Partition function of an Ising spin glass on the Petersen graph

Spins σ = ±1 on sites a to j have H = −ΣJσσ′ over 15 bonds.
J = 1: bg, de, di, ej, fi
J = −1: ab, ae, af, bc, cd, ch, fh, gi, gj, hj
Bound ln Z at kT = 2.

Bounds are rounded outwards (lower ones down, upper ones up), and the gaps between them come from the printed numbers.

As a trial state, keep only the tree ae, af, bc, cd, de, fh, fi, gj, hj. Correlations multiply along it, with t = tanh(1/2) = 0.4621, so the other bonds' J⟨σσ⟩ are: ab via edc, t⁴; bg via cdeafhj, −t⁸; ch via deaf, −t⁵; di via eaf, t⁴; ej via afh, t⁴; gi via jhf, t⁴. Gibbs–Bogoliubov adds (4t⁴ − t⁵ − t⁸)/T to 10 ln 2 + 9 ln cosh(1/2), so ln Z ≥ 8.092. Retuning the tree's correlations gives 8.128, with ae moving most, to −0.61.

If a random tree contains each bond with probability ρ, then H is the mean of tree models with couplings J/ρ, and convexity bounds ln Z from above. With the two trees
ae, af, bg, ch, di, fi, gi, gj, hj
ab, bc, bg, cd, de, di, ej, fh, hj
equally likely, ln Z ≤ 10 ln 2 + 6 ln cosh(1) + 3 ln cosh(1/2) ≤ 9.895. Over all 2,000 spanning trees, ρ is the effective resistance: 3/5 on every bond. That gives 9.751.

Any n sites can hold Σρ ≤ n − 1, and within that limit the best ρ evens out |J|/ρ. The densest part is the whole graph, with Σ|J| = 15 for nine tree bonds. So ln Z ≤ 10 ln 2 + 9 ln cosh(5/6) ≤ 9.751, whatever the signs.

Splitting Z by the relative signs of some spins merges them into one, which feels the sum of their fields. Each line bounds one branch's ln Z with its own best ρ, after any constant ΣJσσ′/T among the merged spins.
a = c: field −2b − d − e − f − h; 9 ln 2 + ln cosh(1) + 7 ln cosh(13/14) ≤ 9.3356
a = −c: field d − e − f + h; 9 ln 2 + 7 ln cosh(6/7) + ln cosh(1/2) ≤ 8.6656
a = c = j: field −2b − d − f − g − 2h; 8 ln 2 + 6 ln cosh(1) + ln cosh(1/2) ≤ 8.268
a = c = −j: field −2b − d − 2e − f + g; 8 ln 2 + 6 ln cosh(1) + ln cosh(1/2) ≤ 8.268
a = −c = j: field d − f − g; 8 ln 2 + 4 ln cosh(3/4) + 3 ln cosh(1/2) ≤ 6.939
a = −c = −j: field d − 2e − f + g + 2h; 8 ln 2 + 6 ln cosh(1) + ln cosh(1/2) ≤ 8.268
a = c = j = i: field −2b − 2g − 2h; 7 ln 2 + 2 ln cosh(5/4) + ln cosh(1) + 2 ln cosh(1/2) ≤ 6.798
a = c = j = −i: field −2b − 2d − 2f − 2h; 7 ln 2 + 2 ln cosh(5/4) + 2 ln cosh(1) + 2 ln cosh(1/2) ≤ 7.232
a = c = −j = i: field −2b − 2e; 7 ln 2 + 2 ln cosh(1) + 3 ln cosh(1/2) ≤ 6.080
a = c = −j = −i: field −2b − 2d − 2e − 2f + 2g; 7 ln 2 + 4 ln cosh(5/4) + ln cosh(1) + ln cosh(1/2) ≤ 7.949
a = −c = j = i: field 2d − 2g; 7 ln 2 + 2 ln cosh(1) + 3 ln cosh(1/2) ≤ 6.080
a = −c = j = −i: field −2f; 7 ln 2 + ln cosh(1) + 3 ln cosh(1/2) ≤ 5.647
a = −c = −j = i: field 2d − 2e + 2h; 7 ln 2 + 2 ln cosh(5/4) + ln cosh(1) + 2 ln cosh(1/2) ≤ 6.798
a = −c = −j = −i: field −2e − 2f + 2g + 2h; 7 ln 2 + 2 ln cosh(5/4) + 2 ln cosh(1) + 2 ln cosh(1/2) ≤ 7.232
The table sums Z over these branches and those of further splits, giving each its own retuned tree for the lower bound. The spins are picked greedily for the upper bound, in an untimed search. Gaps are relative to ln Z − 10 ln 2, which by enumeration is 1.781.
spins merged | ln Z ≥ | ln Z ≤ | gap | time
ac | 8.351 | 9.749 | 78% | 0.09 s
acj | 8.554 | 9.452 | 50% | 0.1 s
acji | 8.688 | 9.054 | 21% | 0.1 s
acjib | 8.699 | 8.887 | 11% | 0.2 s
acjibf | 8.706 | 8.788 | 4.6% | 0.2 s
acjibfd | 8.712 | 8.713 | 0.056% | 0.08 s

Of twelve rings of 5 bonds, abchf, abgif, abgje, bcdig, cdejh and cdifh are frustrated; of ten rings of 6 bonds, abchje, abgide, abgjhf, aedchf, bcdejg and cdigjh are frustrated. Enumeration gives the levels −11 (×4), −9 (×16), −7 (×40), −5 (×92), … and ln Z = 8.712. Bethe's choice ρ = 1 gives 8.733, which the bounds already show to be too high. At other temperatures, without branching, ln Z is bounded as follows.
T | tree ≥ | exact | reweighted ≤
8 | 7.00 | 7.05 | 7.13
4 | 7.21 | 7.39 | 7.70
1 | 12.58 | 12.97 | 16.01
1/2 | 23.40 | 23.46 | 30.71